Lowest level of a nonomino with repulsive walls

· A · ·
· B C D
E F G ·
H I · ·

In the union of these 9 unit squares, a particle has the energy ∫|∇ψ|² + ∮αψ², so that ∂ψ/∂n + αψ = 0 on the boundary. Here α = 5 on every wall. Bound the lowest eigenvalue λ, in the continuum. Where is the coarse lower bound's slack?

Bounds are rounded outwards (lower ones down, upper ones up). Gaps come from the printed bounds.

A constant ψ gives λ ≤ (5×16)/9 = 80/9. Along a straight run of squares, the energy per unit probability is at least the lowest level of an interval with the same length and end coefficients.

direction | runs | length | α at the ends | level ≥
along x | A | 1 | 5, 5 | 5.218
along x | BCD, EFG | 3 | 5, 5 | 0.856
along x | HI | 2 | 5, 5 | 1.726
along y | ABFI | 4 | 5, 5 | 0.510
along y | CG, EH | 2 | 5, 5 | 1.726
along y | D | 1 | 5, 5 | 5.218

No square's two runs are cheaper than B's, so slicing gives λ ≥ 1.366.

From above, try a piecewise bilinear ψ with these corner values:

 ·  0  0  ·  ·
 ·  2  4  2  0
 1  7 19  4  0
 4 18  7  1  ·
 1  4  1  ·  ·

Summed over A to I, ∫|∇ψ|² = (64 + 994 + 1036 + 64 + 958 + 532 + 1080 + 988 + 958)/6 = 3337/3 and ∫ψ² = (112 + 2776 + 2368 + 112 + 2488 + 5986 + 2682 + 2104 + 2488)/36 = 5279/9. The integral of ψ² is 137 where α = 5. So λ ≤ 16176/5279 ≤ 3.065.

Hersch's method gives each shared edge its own number p, and adds p∫ψ² over that edge to the energy on one side and −p∫ψ² on the other, which changes nothing in total. Each square then separates into intervals with these Robin coefficients at their ends (α at walls), and λ is at least the lowest square's level. The table gives each interval's two coefficients and its ground state, with rounded constants and coordinates measured within the square, and adds up the exact levels, each rounded down.

square | x ends: ground state | y ends: ground state | level ≥
A | (5, 5): sin(2.28x + 0.43) | (−1.75, 5): sinh(1.69(1−y) + 0.35) | 5.218 − 2.865 = 2.353
B | (5, 0.3): sin(1.48x + 0.29) | (−0.55, 1.75): sin(0.411(1−y) + 0.23) | 2.197 + 0.169 = 2.366
C | (−0.3, 1.75): sin(0.784(1−x) + 0.42) | (0.01, 5): sin(1.32(1−y) + 0.26) | 0.614 + 1.742 = 2.356
D | (−1.75, 5): sinh(1.69(1−x) + 0.35) | (5, 5): sin(2.28y + 0.43) | −2.865 + 5.218 = 2.353
E | (5, −0.77): sin(0.396x + 0.079) | (0.3, 5): sin(1.48(1−y) + 0.29) | 0.156 + 2.197 = 2.353
F | (0.77, 0.55): cos(1.09x − 0.62) | (0.77, 0.55): cos(1.09y − 0.62) | 1.178 + 1.178 = 2.356
G | (−0.55, 5): sin(0.816(1−x) + 0.16) | (5, −0.01): sin(1.31y + 0.26) | 0.665 + 1.709 = 2.374
H | (5, −0.3): sin(1.09x + 0.21) | (5, −0.3): sin(1.09y + 0.21) | 1.182 + 1.182 = 2.364
I | (0.3, 5): sin(1.48(1−x) + 0.29) | (5, −0.77): sin(0.396y + 0.079) | 2.197 + 0.156 = 2.353

Hence λ ≥ 2.353, set by A, D, E and I. Subdividing tightens this. Each row below uses the optimal p on its grid for the lower bound, and Rayleigh–Ritz with piecewise biquadratic functions for the upper one. Graded parts grow as 1:3:5:… from both ends.

parts per side | numbers p | functions | lower | upper | gap/upper | time
1 | 10 | 53 | 2.360 | 2.512 | 6.1% | 8 ms
2 equal | 56 | 177 | 2.441 | 2.500 | 2.4% | 20 ms
4 graded | 256 | 641 | 2.478 | 2.496 | 0.72% | 30 ms
8 graded | 1088 | 2433 | 2.4905 | 2.4954 | 0.20% | 0.1 s
16 graded | 4480 | 9473 | 2.4941 | 2.4954 | 0.052% | 0.5 s

With undivided squares, the best p makes all 9 levels equal, and their Lagrange multipliers act as probabilities. On the best trial state the 9 inequalities have a total slack of 2.4954 − 2.360 ≈ 0.14. The shares, uncertified, are:

square | multiplier | trial probability | slack
F | 31.6% | 31.8% | 50.6%
B | 14.5% | 15.1% | 10.0%
G | 12.6% | 12.8% | 10.3%
C | 12.8% | 12.0% | 5.4%
E | 9.6% | 9.9% | 9.3%
I | 9.6% | 9.8% | 8.5%
H | 7.2% | 6.7% | 0.2%
A | 1.0% | 1.0% | 2.9%
D | 1.1% | 0.9% | 2.8%